Choosing N-representability conditions beyond P, Q and G: 6 electrons in 6 orbitals of the molecule OCCC=[SiH2]

The molecule C₃H₈OSi (SMILES OCCC=[SiH2], with its heavy atoms numbered from the left). Bond lengths in Å: C4–Si 1.76; C4–H11 1.08; Si–H12 1.46. We keep 6 electrons in 6 atom-centred combinations of RHF/6-31G orbitals, and freeze the other 42. They are 1 = sp(C4→H11), 2 = s(H11), 3 = sp(Si→H12), 4 = s(H12), 5 = p(C4), 6 = p(Si).

H = Σ h_pq E_pq + ½ Σ (pq|rs)(E_pq E_rs − δ_qr E_ps), where E_pq = a_p†a_q + b_p†b_q, and a and b annihilate up and down electrons. Our bounds are for this finite model, defined by these rounded integrals, with h_pq = h_qp, (pq|rs) = (qp|rs) = (rs|pq) and all others zero. Repulsion integrals under 2 were replaced by their mean field. All energies are in millihartree.
h11 = −2172, h22 = −1731, h33 = −1691, h44 = −1662, h55 = −1986, h66 = −1568, h12 = −426, h13 = 71, h14 = −14, h15 = −1, h16 = 1, h23 = −4, h24 = −3, h25 = 2, h26 = −1, h34 = −307, h35 = −1, h36 = 2, h45 = 1, h56 = −72
(11|11) = 812, (11|22) = 499, (11|33) = 235, (11|44) = 174, (11|55) = 602, (11|66) = 244, (22|22) = 821, (22|33) = 180, (22|44) = 138, (22|55) = 373, (22|66) = 190, (33|33) = 481, (33|44) = 394, (33|55) = 240, (33|66) = 367, (44|44) = 810, (44|55) = 180, (44|66) = 276, (55|55) = 591, (55|66) = 253, (66|66) = 367
(12|12) = 14, (13|13) = 2, (15|15) = 66, (25|25) = 5, (34|34) = 12, (35|35) = 2, (36|36) = 47, (46|46) = 3, (56|56) = 5
(11|13) = 10, (11|14) = −10, (11|23) = −4, (11|24) = −3, (11|34) = −11, (11|56) = −19, (22|12) = 22, (22|13) = 3, (22|14) = −4, (22|23) = −3, (22|24) = −11, (22|25) = −2, (22|34) = −9, (22|56) = −3, (33|12) = −4, (33|23) = 5, (33|34) = 19, (33|56) = −8, (44|12) = −2, (44|13) = 3, (44|14) = −3, (44|23) = 5, (44|24) = −2, (44|34) = 8, (44|56) = −7, (55|12) = −12, (55|13) = 3, (55|14) = −5, (55|15) = 2, (55|23) = −4, (55|34) = −9, (55|56) = −12, (66|12) = −3, (66|13) = −2, (66|23) = 2, (66|56) = −4
(12|56) = 2, (13|56) = −2, (15|16) = −6, (15|25) = 3, (15|35) = −4, (15|45) = 2, (35|36) = −5, (36|46) = 3

How cheaply can we bound the energy E of the lowest singlet to within 0.2? The variational 2-RDM (two-electron reduced density matrix) lower bound, or bootstrap, is a semidefinite program. Its unknowns are the one- and two-body moments (expectation values), and it minimizes ⟨H⟩ under conditions that the true state meets. The moments that it finds, the minimizer, need not be those of any state. They can be taken real, and averaged over spin rotations. We start with the sum rules ⟨N⟩ = 6, ⟨E_pq N⟩ = 6⟨E_pq⟩ and ⟨S²⟩ = 0, and with ⟨O†O⟩ ≥ 0 for every O that removes two electrons (the P condition), adds two (Q) or moves one (G). At each step we try further conditions, going on to larger ones, up to a limit, if none gains much. We shortlist them by their results, and from that list keep the cheapest that meets the target, or else the cheapest that gains at least nine tenths as much as the best.

For orbital 1, say, α1 = a1†a1, β1 = b1†b1, α1′ = 1 − α1, n1 = E11, m1 = 2 − n1, q1 = n1 − 1, S1 is its spin, and s1 projects on single occupation. A configuration lists the number of electrons in each orbital. The upper bound comes from a trial state, here the lowest singlet eigenvector, at −7918.716. Its main configurations, with their weights rounded down, are 111111 24.6%, 201111 11.5%, 110211 9.4%, 112011 7.3%, 021111 6.2%, 111120 5.5%. Numbers are computed in floating point unless they are called proved. Proved bounds are rounded outwards. Unproved energies and gains can be off by 1 in their last digit, as we round them so that they add up. Working uses the printed numbers, an expectation value given without working uses the unrounded moments, and a 0 may be a small number rounded.

Step 1. P, Q and G give −7923.012, which leaves a gap of 4.296. We show a few of the moments, rounded, in units of 10⁻⁴. We mostly pick ones that differ a lot from the trial state's, or that a test below depends on.
moment | meaning | trial state | minimizer
q1q5 | excess electrons in sp(C4→H11) times excess electrons in p(C4) | −185 | −227
S1·S5 | spin correlation of sp(C4→H11) and p(C4) | 202 | 280
S2·S6 | spin correlation of s(H11) and p(Si) | 203 | 279
S3·S6 | spin correlation of sp(Si→H12) and p(Si) | 187 | 263
S5·S6 | spin correlation of p(C4) and p(Si) | −5390 | −5407
E31 | an electron from sp(C4→H11) to sp(Si→H12) | −1046 | −1133
E63² | a pair from sp(Si→H12) to p(Si) | −45 | −147
Against the trial state, the minimizer changes the terms of H that move no electrons by −6.69. Among the others, it saves most on moving an electron from sp(C4→H11) to sp(Si→H12) (−1.65).

Erdahl's T1 condition is ⟨O†O + OO†⟩ ≥ 0 for any sum O of products of three annihilators. The three-body terms cancel. T2 is like T1, but for products of a creator followed by two annihilators. The negative eigenvalues of the whole T1 matrix, over spin orbitals, add up to −1396 in those units, with most weight on products of the orbitals 125 (8%), 126 (8%), 346 (8%) and 345 (8%). Those of T2 add up to −7094, led by 6†56 (2%), 5†56 (2%), 5†12 (2%) and 5†34 (2%).

To find the numbered tests, we scan thousands of simple inequalities at the minimizer, and pick a few that it breaks, favouring short ones with a large estimated gain. For contrast, we sometimes add one that it meets.

(1) This tests the spins and occupations of sp(C4→H11), p(C4) and p(Si) with the T2 operators u = b5†a5a6, v = b1†a1a6 and w = b3†a3a6, writing (u,v) for ⟨u†v + vu†⟩.
(u,u) = ⟨α5β5′α6 + α5′β5α6′⟩ = ⟨½ s5 + ⅔ S5·S6⟩ = ½(7218) + ⅔(−5407) ≈ 4.3
(v,v) = ⟨α1β1′α6 + α1′β1α6′⟩ = ⟨½ s1 + ⅔ S1·S6⟩ = ½(5825) + ⅔(−283) ≈ 2724
(w,w) = ⟨α3β3′α6 + α3′β3α6′⟩ = ⟨½ s3 + ⅔ S3·S6⟩ = ½(5946) + ⅔(263) ≈ 3148
(u,v) = ⟨−a1†b5†b1a5⟩ = ⟨⅔ S1·S5⟩ = ⅔(280) ≈ 187
(u,w) = ⟨−a3†b5†b3a5⟩ = ⟨⅔ S3·S5⟩ = ⅔(−264) = −176
(v,w) = ⟨−a1†b3†b1a3⟩ = ⟨⅔ S1·S3⟩ = ⅔(−40) ≈ −26.7
For O = 17u − v + w, (O,O) = 289(4.3) + 2724 + 3148 − 34(187) + 34(−176) − 2(−26.7) ≈ −5174, which is impossible. The trial state gives 1799.

(2) This tests the amplitude for moving two electrons from s(H11) and p(C4) to sp(C4→H11) and p(Si) with the T1 operators u = b1a5a6, v = a2a5b5 and w = a1b5a6.
(u,u) = ⟨β1α5α6 + β1′α5′α6′⟩ = ⟨¼ + ¼ q1q5 + ¼ q1q6 + ¼ q5q6 − ⅓ S1·S5 − ⅓ S1·S6 + ⅓ S5·S6⟩ = 2500 + ¼(−227) + ¼(225) + ¼(−2782) − ⅓(280) − ⅓(−283) + ⅓(−5407) ≈ 2.7
(v,v) = ⟨α2α5β5 + α2′α5′β5′⟩ = ⟨½ − ½ s5 + ½ q2q5⟩ = 5000 − ½(7218) + ½(142) = 1462
(w,w) = ⟨α1β5α6 + α1′β5′α6′⟩ = ⟨¼ + ¼ q1q5 + ¼ q1q6 + ¼ q5q6 − ⅓ S1·S5 + ⅓ S1·S6 − ⅓ S5·S6⟩ = 2500 + ¼(−227) + ¼(225) + ¼(−2782) − ⅓(280) + ⅓(−283) − ⅓(−5407) ≈ 3419
(u,v) = ⟨−a6†b1†b5a2⟩ = ⟨−⅙ E12E65 − ⅓ E62E15⟩ = −⅙(9111) − ⅓(−4248) = −102.5
(u,w) = ⟨−a1†b5†b1a5⟩ = ⟨⅔ S1·S5⟩ = ⅔(280) ≈ 187
(v,w) = ⟨−a1†a6†a5a2⟩ = ⟨−⅙ E12E65 + ⅙ E62E15⟩ = −⅙(9111) + ⅙(−4248) = −2226.5
For O = 9u − 4v − 3w, (O,O) = 81(2.7) + 16(1462) + 9(3419) − 72(−102.5) − 54(187) + 24(−2226.5) ≈ −1772, which is impossible. The trial state gives 702. Mixing in 1772/2474 ≈ 72% of the trial state would repair it, so alone it can close at most that much of the gap.

Braces limit O to some orbitals. Three sets in braces give the orbitals for each of O's three factors. Doublet or quartet limits O to that spin. We can ask that a few orbitals have a positive reduced density matrix, with only the electron numbers and spins that the other orbitals can complete. Its higher moments are new unknowns, shared with any other condition on those orbitals.
A condition's cost is its number of Lagrange multipliers: one for an equation or inequality, and r(r + 1)/2 for each spin block with r rows, which makes 2034 for P, Q and G. Its least eigenvalue is that of its matrix at the current minimizer, in the moments' units, with a row for each distinct product of operators. Its gain is the rise in the bound when we add it and solve again. A density matrix has a row for each allowed state. Higher moments are chosen to make the least eigenvalue as large as possible, even where kept conditions share them.
To search for good orbitals for a type of condition, we estimate the gains of many choices, solve with up to three of the most promising, and list the best. Other candidates may just take the orbitals of a numbered test. In all we solve with 14 conditions, and list 6.
condition | cost | least eigenvalue | gain
(2) alone | 1 | – | 0.285
(1) with any coefficients | 6 | −18 | 0.278
quartet T2 on {1,5,6} | 45 | −13 | 0.133
quartet T1 on {1,2,3,5,6} | 55 | −11 | 0.703
T1 on {5}{1,4}{2,3,4} | 81 | −24 | 1.249
density matrix of {1,5,6} | 105 | −2.2 | 0.574
We keep T1 on {5}{1,4}{2,3,4}, and the gap falls to 3.047.

Step 2.
moment | meaning | trial state | minimizer
s6 | p(Si) singly occupied | 7220 | 7188
q5q6 | excess electrons in p(C4) times excess electrons in p(Si) | −2773 | −2792
S3·S5 | spin correlation of sp(Si→H12) and p(C4) | −198 | −258
S3·S6 | spin correlation of sp(Si→H12) and p(Si) | 187 | 258
E31 | an electron from sp(C4→H11) to sp(Si→H12) | −1046 | −1118

The negative eigenvalues of T1 add up to −904, led by 346 (10%), 125 (7%), 456 (6%) and 556 (5%). Those of T2 add up to −4620, led by 5†34 (3%), 6†56 (3%), 6†12 (2%) and 5†56 (2%).

(3) This tests the amplitude for moving two electrons from sp(C4→H11) and p(C4) to s(H11) and p(Si) with the T1 operators u = a5b5a6, v = b1a2a5 and w = a2b2a6.
(u,u) = ⟨α5β5α6 + α5′β5′α6′⟩ = ⟨½ − ½ s5 + ½ q5q6⟩ = −3, which is already impossible
(v,v) = ⟨β1α2α5 + β1′α2′α5′⟩ = ⟨¼ + ¼ q1q2 + ¼ q1q5 + ¼ q2q5 − ⅓ S1·S2 − ⅓ S1·S5 + ⅓ S2·S5⟩ = 2708
(w,w) = ⟨α2β2α6 + α2′β2′α6′⟩ = ⟨½ − ½ s2 + ½ q2q6⟩ = 2012
(u,v) = ⟨a6†b5†b1a2⟩ = ⟨⅓ E51E62 + ⅙ E61E52⟩ = 109
(u,w) = ⟨a5†b5†b2a2⟩ = ⟨½ E52²⟩ = −45
(v,w) = ⟨−a6†b2†b1a5⟩ = ⟨−⅓ E21E65 − ⅙ E61E25⟩ = −1998
For O = 14u − v − w, (O,O) = 196(−3) + 2708 + 2012 − 28(109) − 28(−45) + 2(−1998) = −1656, which is impossible. The trial state gives 470. So alone it can close at most 1656/2126 ≈ 78% of the gap.

(4) This tests the spins and occupations of sp(C4→H11), p(C4) and p(Si) with the T2 operators u = b6†a5a6, v = b1†a1a5 and w = b3†a3a5.
(u,u) = ⟨α5α6β6′ + α5′α6′β6⟩ = ⟨½ s6 + ⅔ S5·S6⟩ = ½(7188) + ⅔(−5381) ≈ 6.7
(v,v) = ⟨α1β1′α5 + α1′β1α5′⟩ = ⟨½ s1 + ⅔ S1·S5⟩ = ½(5794) + ⅔(251) ≈ 3064
(w,w) = ⟨α3β3′α5 + α3′β3α5′⟩ = ⟨½ s3 + ⅔ S3·S5⟩ = ½(5934) + ⅔(−258) = 2795
(u,v) = ⟨a1†b6†b1a6⟩ = ⟨−⅔ S1·S6⟩ = −⅔(−263) ≈ 175
(u,w) = ⟨a3†b6†b3a6⟩ = ⟨−⅔ S3·S6⟩ = −⅔(258) = −172
(v,w) = ⟨−a1†b3†b1a3⟩ = ⟨⅔ S1·S3⟩ = ⅔(−85) ≈ −57
For O = 17u − v + w, (O,O) = 289(6.7) + 3064 + 2795 − 34(175) + 34(−172) − 2(−57) ≈ −3889, which is impossible. The trial state gives 1767. So alone it can close at most 3889/5656 ≈ 69% of the gap.

T2′ extends T2 by letting each of its two squares add its own single annihilators, on any of the same orbitals, to O.
We solve with 15 conditions, and list 7.
condition | cost | least eigenvalue | gain
(4) alone | 1 | – | 0.109
(3) alone | 1 | – | 0.255
density matrix of {3,5,6} | 105 | −1.5 | 0.472
T2 on {1,3,6}†{5}{1,3,6} | 216 | −13 | 0.148
T2′ on {5,6}†{3}{1,3,4} | 220 | −18 | 0.343
quartet T2 on {1,2,5,6} | 300 | −13 | 0.253
T1 on {5}{2,3,6}{1,3,4,5,6} | 321 | −24 | 0.859
We keep T1 on {5}{2,3,6}{1,3,4,5,6}, and the gap falls to 2.188.

Step 3.
moment | meaning | trial state | minimizer
q3q6 | excess electrons in sp(Si→H12) times excess electrons in p(Si) | −15 | −65
S1·S6 | spin correlation of sp(C4→H11) and p(Si) | −216 | −273
S3·S6 | spin correlation of sp(Si→H12) and p(Si) | 187 | 245
E31 | an electron from sp(C4→H11) to sp(Si→H12) | −1046 | −1116
E41 | an electron from sp(C4→H11) to s(H12) | 409 | 447

The negative eigenvalues of T1 add up to −629, led by 346 (14%), 125 (11%), 345 (7%) and 126 (6%). Those of T2 add up to −3037, led by 5†34 (3%), 6†56 (3%), 6†12 (3%) and 5†56 (2%).

(5) This tests the amplitude for moving two electrons from s(H12) and p(C4) to sp(Si→H12) and p(Si) with the T1 operators u = a3a4b6, v = b3a4a6, w = a1a3b6 and x = a4b4a5.
(u,u) = ⟨α3α4β6 + α3′α4′β6′⟩ = ⟨¼ + ¼ q3q4 + ¼ q3q6 + ¼ q4q6 + ⅓ S3·S4 − ⅓ S3·S6 − ⅓ S4·S6⟩ = 23
(v,v) = ⟨β3α4α6 + β3′α4′α6′⟩ = ⟨¼ + ¼ q3q4 + ¼ q3q6 + ¼ q4q6 − ⅓ S3·S4 − ⅓ S3·S6 + ⅓ S4·S6⟩ = 2783
(w,w) = ⟨α1α3β6 + α1′α3′β6′⟩ = ⟨¼ + ¼ q1q3 + ¼ q1q6 + ¼ q3q6 + ⅓ S1·S3 − ⅓ S1·S6 − ⅓ S3·S6⟩ = 2476
(x,x) = ⟨α4β4α5 + α4′β4′α5′⟩ = ⟨½ − ½ s4 + ½ q4q5⟩ = 2023
(u,v) = ⟨−a3†b6†b3a6⟩ = ⟨⅔ S3·S6⟩ = 164
(u,w) = ⟨a4†a1 − a4†a1α3 − a4†a1β6⟩ = ⟨−⅙ E41q3 − ⅓ E41q6 + ⅙ E31E43 − ⅙ E61E46⟩ = −214
(u,x) = ⟨a3†b6†b4a5⟩ = ⟨⅙ E34E65 + ⅓ E64E35⟩ = −79
(v,w) = 0
(v,x) = ⟨−a6†b3†b4a5⟩ = ⟨−⅓ E34E65 − ⅙ E64E35⟩ = −2121
(w,x) = 0
For O = 20u − 3v + 2w − 2x, (O,O) = 400(23) + 9(2783) + 4(2476) + 4(2023) − 120(164) + 80(−214) − 80(−79) − 12(0) + 12(−2121) − 8(0) = −3689, which is impossible. The trial state gives 3092.

We solve with 13 conditions, and list 5.
condition | cost | least eigenvalue | gain
quartet T2 on {2,3,4} | 45 | −0.57 | 0.001
quartet T1 on {1,2,3,5,6} | 55 | −12 | 0.319
density matrix of {3,5,6} | 105 | −0.69 | 0.087
density matrix of {1,2,3} | 105 | −0.49 | 0.164
T1 on {1,4}{3,4}{5,6} | 126 | −28 | 0.572
We keep T1 on {1,4}{3,4}{5,6}, and the gap falls to 1.616.

Step 4. The unit is now 10⁻⁵.
moment | meaning | trial state | minimizer
s2 | s(H11) singly occupied | 57709 | 57880
S1·S6 | spin correlation of sp(C4→H11) and p(Si) | −2160 | −2708
S2·S6 | spin correlation of s(H11) and p(Si) | 2033 | 2573
E31 | an electron from sp(C4→H11) to sp(Si→H12) | −10457 | −11064
E61E52 | electrons from sp(C4→H11) to p(Si) and from s(H11) to p(C4) | 1294 | 1991
Against the trial state, the minimizer changes the terms of H that move no electrons by −2.48. Among the others, it saves most on moving an electron from sp(C4→H11) to sp(Si→H12) (−1.10).

The negative eigenvalues of T1 add up to −3962, led by 125 (10%), 346 (8%), 126 (7%) and 124 (5%). Those of T2 add up to −17420, led by 6†12 (4%), 5†12 (3%), 2†12 (3%) and 6†56 (2%).

(6) This tests the amplitude for moving an electron from s(H11) to sp(Si→H12) with the T1 operators u = a1a2b2, v = a1b1a2, w = b2a5a6 and x = b1a2a3.
(u,u) = ⟨α1α2β2 + α1′α2′β2′⟩ = ⟨½ − ½ s2 + ½ q1q2⟩ = 308
(v,v) = ⟨α1β1α2 + α1′β1′α2′⟩ = ⟨½ − ½ s1 + ½ q1q2⟩ = 356
(w,w) = ⟨β2α5α6 + β2′α5′α6′⟩ = ⟨¼ + ¼ q2q5 + ¼ q2q6 + ¼ q5q6 − ⅓ S2·S5 − ⅓ S2·S6 + ⅓ S5·S6⟩ = 157
(x,x) = ⟨β1α2α3 + β1′α2′α3′⟩ = ⟨¼ + ¼ q1q2 + ¼ q1q3 + ¼ q2q3 − ⅓ S1·S2 − ⅓ S1·S3 + ⅓ S2·S3⟩ = 28931
(u,v) = ⟨b2†b1 − b2†b1α1 − b2†b1α2⟩ = ⟨−½ E21n2 + ½ E21m1⟩ = 243
(u,w) = ⟨a5†a6†a2a1⟩ = ⟨⅙ E51E62 − ⅙ E61E52⟩ = −54
(u,x) = ⟨−a3†b1†b2a1⟩ = ⟨−⅙ E32 − ⅙ E32q1 − ⅓ E12E31⟩ = 2809
(v,w) = 0
(v,x) = ⟨−a3†a1 + a3†a1β1 + a3†a1α2⟩ = ⟨⅙ E31 − ½ E31m1 + ⅙ E31q2 − ⅙ E21E32⟩ = 1055
(w,x) = 0
For O = 13u − 5v + 4w − x, (O,O) = 169(308) + 25(356) + 16(157) + 28931 − 130(243) + 104(−54) − 26(2809) − 40(0) + 10(1055) − 8(0) = −7295, which is impossible. The trial state gives 2999. So alone it can close at most 7295/10294 ≈ 71% of the gap.

We solve with 26 conditions, and list 12. From a long list like this one we also drop some at random, but never the best of all.
condition | cost | least eigenvalue | gain
(6) alone | 1 | – | 0.078
T1 on {1,2,3}{1,2,6}{1,2,6} | 163 | −57 | 0.160
quartet T1 | 210 | −66 | 0.217
T1 on {1,2}{1,5}{2,3,6} | 218 | −75 | 0.418
T1 on {1,2,3,5} | 220 | −58 | 0.181
T2′ on {1,2,3,4}†{6}{5,6} | 310 | −69 | 0.016
T2′ on {1,2,3} | 606 | −14 | 0.032
quartet T2 on {1,2,3,4,5,6}†{1,5,6}{2,5,6} | 666 | −69 | 0.041
T2′ on {1,2,5,6}†{2,6}{5,6} | 744 | −46 | 0.030
density matrix of {1,2,3,5} | 860 | −2.7 | 0.819
T1 on {1,2,3,5,6} | 875 | −119 | 0.782
T2′ on {1,2,3,6}†{2,5}{2,5,6} | 981 | −68 | 0.229
We keep the density matrix of {1,2,3,5}, and the gap falls to 0.797.

Step 5. The unit is now 10⁻⁴.
moment | meaning | trial state | minimizer
q3q5 | excess electrons in sp(Si→H12) times excess electrons in p(C4) | 12 | 41
q3q6 | excess electrons in sp(Si→H12) times excess electrons in p(Si) | −15 | −42
q4q6 | excess electrons in s(H12) times excess electrons in p(Si) | −10 | 11
E31 | an electron from sp(C4→H11) to sp(Si→H12) | −1046 | −1073
E41 | an electron from sp(C4→H11) to s(H12) | 409 | 436

The negative eigenvalues of T1 add up to −293, led by 346 (8%), 125 (7%), 345 (6%) and 234 (4%).

(7) X = q5 + q6, the electrons in p(C4) and p(Si) less 2, takes integer values, so X² ≥ X.
⟨X⟩ = ⟨q5 + q6⟩ = 521 + (−513) = 8
⟨X²⟩ = ⟨2 − s5 − s6 + 2 q5q6⟩ = 20000 − 7218 − 7220 + 2(−2775) = 12
⟨½X(X − 1)⟩ = ½(12) − ½(8) = 2, so it holds. The trial state gives 3.8.

Three-positivity is ⟨O†O⟩ ≥ 0 for every O with terms of degree one and three, with the three-body moments as new unknowns.
We solve with 8 conditions, and list 4.
condition | cost | least eigenvalue | gain
(7) alone | 1 | – | 0.000
quartet T1 | 210 | −4.5 | 0.093
three-positivity on {1,3,4} | 1094 | −1.1 | 0.021
T1 on {2,3,6}{1,2,5,6}{1,3,4,6} | 1675 | −9.2 | 0.277
We keep T1 on {2,3,6}{1,2,5,6}{1,3,4,6}, and the gap falls to 0.520.

Step 6.
moment | meaning | trial state | minimizer
q3q5 | excess electrons in sp(Si→H12) times excess electrons in p(C4) | 12 | 33
q3q6 | excess electrons in sp(Si→H12) times excess electrons in p(Si) | −15 | −33
S2·S3 | spin correlation of s(H11) and sp(Si→H12) | 16 | 11
E31 | an electron from sp(C4→H11) to sp(Si→H12) | −1046 | −1061
E41 | an electron from sp(C4→H11) to s(H12) | 409 | 423

The negative eigenvalues of T1 add up to −67, led by 344 (7%), 334 (6%), 166 (5%) and 346 (4%). Those of T2 add up to −419, led by 6†56 (4%), 4†34 (4%), 6†55 (3%) and 3†34 (3%).

The stability condition is ⟨[O†, [H, O]]⟩ ≥ 0 for every combination O of the E_pq, which keeps N and S and so can't lower the energy.
We solve with 10 conditions, and list 6.
condition | cost | least eigenvalue | gain
quartet T1 | 210 | 0 | 0.000
quartet T2 on {2,3,4,5} | 300 | −0.07 | 0.000
stability condition | 666 | – | 0.000
quartet T2 on {3,5,6}†{1,3,4,5,6}{2,3,4,5,6} | 1035 | −1.7 | 0.073
three-positivity on {2,3,4} | 1094 | −0.75 | 0.011
all of T1 | 2695 | −6.4 | 0.225
The last addition has cut the gain of quartet T1 from 0.093 to 0.000. We keep all of T1, and the gap falls to 0.295.

Step 7.
moment | meaning | trial state | minimizer
q1q3 | excess electrons in sp(C4→H11) times excess electrons in sp(Si→H12) | −152 | −169
q2q3 | excess electrons in s(H11) times excess electrons in sp(Si→H12) | 84 | 100
S2·S3 | spin correlation of s(H11) and sp(Si→H12) | 16 | 13
E31 | an electron from sp(C4→H11) to sp(Si→H12) | −1046 | −1056
E41 | an electron from sp(C4→H11) to s(H12) | 409 | 419
Against the trial state, the minimizer changes the terms of H that move no electrons by −0.598. Among the others, it saves most on moving an electron from sp(C4→H11) to sp(Si→H12) (−0.203), then an electron from sp(C4→H11) to s(H12) (−0.073).

The negative eigenvalues of T2 add up to −112, led by 6†55 (6%), 5†66 (6%), 6†56 (6%) and 4†34 (5%).

We solve with 4 conditions, and list 3.
condition | cost | least eigenvalue | gain
density matrix of {1,3,5,6} | 860 | −0.07 | 0.123
quartet T2 on {3,5,6}†{1,3,4,5,6}{2,3,4,5,6} | 1035 | −0.15 | 0.002
quartet T2 | 4095 | −0.85 | 0.024
We keep the density matrix of {1,3,5,6}, and the gap falls to 0.172.

These seven additions cost 6618, and meet the target. Leaving out each addition in turn would lose 0.000, 0.000, 0.000, 0.154, 0.000, 0.072 and 0.123. So T1 on {2,3,6}{1,2,5,6}{1,3,4,6}, the costliest that the target can spare, could now be dropped, which would save 1675 and leave a gap of 0.172. For comparison, P, Q and G would leave 0.362 with all of T1 at a cost of 2695, or 0.038 with all of T2′ at a cost of 30201.

For the conditions that we kept, the Lagrange multipliers write H as a constant plus terms with nonnegative expectation values (a sum-of-squares certificate, too long to print). Rounding them and the trial state, checking in exact arithmetic and rounding the result outwards proves −7918.890 ≤ E ≤ −7918.716.
Evaluating the certificate in the trial state shows where the remaining gap is, rounded so as to add up: 0.017 in P, 0.004 in Q, 0.081 in G, 0.009 in the density matrix of {1,2,3,5}, 0.002 in T1 on {2,3,6}{1,2,5,6}{1,3,4,6}, 0.052 in all of T1 and 0.007 in the density matrix of {1,3,5,6}. The other conditions have under 0.001 each.